An acceptor in a spherical valence band under uniaxial strain

The Luttinger parameters are γ₁ = 1 and γ₂ = γ₃ = 0.4. With spin-3/2 matrices J, in effective atomic units, H = p² − 0.4(p·J)² + 0.25J_z² − 1/r. Enclose E, the lowest level with F_z = L_z + J_z = 1/2 and odd parity, in the 3D continuum.

Bounds are rounded outwards (lower ones down, upper ones up), and each ε up to which W ≥ 0 is proved is rounded down. Gaps and percentages come from the printed numbers.

The bands' inverse masses are 0.2 and 1.8. At p = 0 the states J_z = 3/2, 1/2, −1/2, −3/2 have energies 0.5625, 0.0625, 0.0625 and 0.5625, so the lowest edge is E₀ = 0.0625. The kinetic energy is ½p·Gp for a 12×12 matrix G, whose symmetric choice has eigenvalues −0.6 (×4), 1.4 (×6) and 3 (×2). The momenta commute, so 0.8iε_abc J_c can be added to G_ab for free, which makes them 0.2 (×10) and 5 (×2).

The kinetic energy is at least 0.1p², and the sector's lowest Coulomb level has n = 2, so E ≥ −1/(2·0.2·2²) + 0.0625 ≥ −0.5625. From above, the trial function r e^(−λr) with nℓ, m, spin = 2p, 1, −1/2 has ⟨H⟩ = 0.42λ² − 0.5λ + 0.0625, and λ = 0.6 gives E ≤ −0.0863.

To prove E ≥ ε, show that H − ε has no negative eigenvalue. For a share t of the kinetic energy, write H − ε = [t(p² + λ²)/2 − 1/r] + W. The bracket is diagonal in the Sturmians, which are Coulomb functions with the common exponent λ and ⟨1/r⟩ = 1. Its entries are tλn − 1, with n = radial nodes + ℓ + 1, so only the first few are negative. W is a sum of squares ‖Xψ‖². Projecting each Xψ on a few Sturmians can only lower it, and leaves a finite matrix (Bazley–Fox).

Now every square is projected on n ≤ N + 1 and ℓ ≤ max ℓ + 1. The upper bound is Rayleigh–Ritz's on n ≤ N, with its own λ, and both are checked in interval arithmetic.
N | max ℓ | functions | λ | t | lower | upper | gap/binding | seconds, given λ
2 | 1 | 3 | 2.1 | 0.198 | −0.379 | −0.13 | 0.61 | 0.1
3 | 2 | 6 | 2 | 0.198 | −0.354 | −0.15 | 0.50 | 0.1
4 | 3 | 13 | 2 | 0.198 | −0.3477 | −0.333 | 0.036 | 0.1
6 | 5 | 31 | 2 | 0.198 | −0.34597 | −0.3440 | 0.0048 | 0.1
8 | 6 | 53 | 2 | 0.198 | −0.34572 | −0.34525 | 0.0012 | 0.1
11 | 7 | 102 | 2 | 0.198 | −0.345631 | −0.345537 | 2.3e-4 | 0.2
15 | 8 | 162 | 2 | 0.198 | −0.3456068 | −0.3455905 | 4.0e-5 | 0.3
21 | 9 | 300 | 2 | 0.198 | −0.3456001 | −0.3455974 | 6.6e-6 | 0.5
29 | 11 | 524 | 2 | 0.198 | −0.34559859 | −0.34559807 | 1.3e-6 | 2
The binding energy obeys 0.40809807 ≤ E₀ − E ≤ 0.40809859, and relative gaps use its lower end. The earlier lower bound falls short of the best upper one by 53% (heaviest mass).

At N = 15 and ε = −0.3456068, W = ½p·(G − 0.198)p + diag(0.5121068, 0.0121068, 0.0121068, 0.5121068).

Keeping only the lowest angular momenta, at N = 15 and the same λ, with t searched afresh:
max ℓ | its weight in ψ at N = 29 (uncertified) | lower | upper
1 | 0.9168 | −0.378 | −0.15
3 | 0.0822 | −0.34584 | −0.3438
5 | 9.4e-4 | −0.345609 | −0.345576

At N = 15 and λ = 2, a small t leaves more Sturmians with tλn < 1, and a large t makes W ≥ 0 fail sooner:
t | 1/(tλ) | W ≥ 0 is proved up to ε = | lower
0.02 | 25.0 | 0.0225 | none found
0.05 | 10.0 | −0.0375 | −0.34578
0.1 | 5.00 | −0.1375 | −0.345688
0.19 | 2.63 | −0.3175 | −0.345612
0.198 | 2.53 | −0.3335 | −0.3456068

The best Ritz function's moments (uncertified), with the first trial's in brackets, are ⟨1/r⟩ ≈ 1.08 (0.300), ⟨r⟩ ≈ 1.22 (4.17), ⟨p²⟩ ≈ 5.11 (0.360), ⟨J_z⟩ ≈ −0.0121 (−0.500) and ⟨J_z²⟩ ≈ 0.771 (0.250).

Other levels, bounded the same way:
sector | level | lower | upper | level − E ≥ | ≤
F_z = 3/2, even | 1 | −0.86346 | −0.86324 | −0.51787 | −0.51764
F_z = 1/2, even | 1 | −1.11980 | −1.11955 | −0.77421 | −0.77395
F_z = 3/2, odd | 1 | −0.29925 | −0.29922 | 0.04634 | 0.04638

The sector's lowest level of H + gJ_z² is concave in g, and its slope is the mean ⟨J_z²⟩. So the chords between lower bounds at ±g and E ≤ −0.34559807 enclose that mean.
g | lower at g | lower at −g | mean ≥ | ≤
0.07 | −0.29388870 | −0.40194326 | 0.738 | 0.805
0.007 | −0.34022506 | −0.35101864 | 0.7675 | 0.7744
0.0008 | −0.34498234 | −0.34621568 | 0.7696 | 0.7721